Building a superpotential for an algebraically screened charge, one function at a time

In the continuum in three dimensions, H = −½∇² + V(r) in atomic units, with V(r) = −1/(r(1 + 0.01r)³). Bound the lowest level E with ℓ = 3 by factorizing H. Errors are relative to the binding energy.

Bounds are rounded outwards (lower ones down, upper ones up). Errors come from the printed numbers, unless stated otherwise; those marked "under" are worst cases, rounded up.

For ℓ = 3 and any φ(r), let A = d/dr − 4/r + φ. On reduced radial functions H = ½A†A + L, where L = V + ½(φ′ + 8φ/r − φ²), so E ≥ inf L (Barta), as A†A ≥ 0. If the solution of Au = 0 has a finite norm and energy, it gives the upper bound ⟨L⟩. Maximizing inf L is a convex problem. Of 27 candidate terms, each step adds the one that does best and can be rounded and proved in interval arithmetic, with near ties going to the shorter formula. A few of the others, picked by rank, are compared with it, using unrounded and uncertified optima. The tables give each step's bounds, L at a few radii, and the time to round and prove the lower bound. Errors are measured from the middle of the node count's interval.

1. Alone, 1/(50 + r) leaves an error of 11%. Using e^(−0.02r) instead would make it 1.5 times as large, and using 1/√r instead would make it 2.7 times as large. With φ = 15/(50 + r), L = −1/(r(1 + 0.01r)³) + 60/(r(50 + r)) − 120/(50 + r)² ≥ −0.01079, tightest at r ≈ 17. Here u = r⁴ (50 + r)⁻¹⁵.
2. Adding r/(2500 + r²) removes 96% of the error. That gain would be 99% as large with a constant, 84% with e^(−0.05r) and under 1% with 1/r. With φ = 12.73/(50 + r) + 5.58r/(2500 + r²), L = −1/(r(1 + 0.01r)³) + 50.92/(r(50 + r)) + 25.11/(2500 + r²) − 87.39145/(50 + r)² − 71.0334r/((50 + r)(2500 + r²)) − 21.1482r²/(2500 + r²)² ≥ −0.009756, tightest at r ≈ 24. Here u = r⁴ (2500 + r²)^(−2.79) (50 + r)^(−12.73).
3. Adding a constant removes 79% of the error. That gain would be 89% as large with r e^(−0.0004r²), 7.9% with r/(100 + r²) and under 1% with 1/r. With φ = 7/(50 + r) + 1.16r/(2500 + r²) + 0.11273, L = 0.45092/r − 0.00635402645 − 1/(r(1 + 0.01r)³) + 28/(r(50 + r)) − 0.78911/(50 + r) + 5.22/(2500 + r²) − 0.1307668r/(2500 + r²) − 28/(50 + r)² − 8.12r/((50 + r)(2500 + r²)) − 1.8328r²/(2500 + r²)² ≥ −0.0097247, tightest at r ≈ 14 and 29.
4. Adding e^(−0.05r) removes 98% of the error. That gain would be 98% as large with r e^(−0.02r). With φ = 6.886/(50 + r) − 0.34r/(2500 + r²) + 0.131761 − 0.0193227e^(−0.05r), φ′ = −6.886/(50 + r)² + 0.34(50 + r)(r − 50)/(2500 + r²)² + 0.000966135e^(−0.05r) and L ≥ −0.00971642, tightest at r ≈ 11, 22 and 46.

A validated node count gives −0.00971628450 < E < −0.00971628448.
step | lower | error | upper | error | L(7) | L(13) | L(20) | L(28) | L(40) | time
1 | −0.01079 | 11% | −0.00955 | 1.7% | −0.00317 | −0.01029 | −0.01057 | −0.00928 | −0.00726 | 9 ms
2 | −0.009756 | 0.41% | −0.0097145 | 0.018% | −0.009624 | −0.009742 | −0.009744 | −0.009735 | −0.009344 | 30 ms
3 | −0.0097247 | 0.087% | −0.009716264 | 0.00021% | −0.009554 | −0.0097240 | −0.0097195 | −0.0097244 | −0.0096960 | 40 ms
4 | −0.00971642 | 0.0014% | −0.009716284484 | under 2×10⁻⁷% | −0.00971346 | −0.00971636 | −0.00971639 | −0.00971631 | −0.00971631 | 0.1 s

Refitting without one term multiplies the final unrounded error by 1100 (1/(50 + r)), 14 (r/(2500 + r²)), 290 (a constant) and 66 (e^(−0.05r)). At step 4 the dual optimum (uncertified), the lowest-energy distribution that these terms can't rule out, puts probabilities 0.273, 0.679 and 0.048 at r ≈ 11.3, 22.7 and 44.9. Its ⟨r⟩ ≈ 20.7 and ⟨V⟩ ≈ −0.0341 compare with the true 20.7 and −0.0341.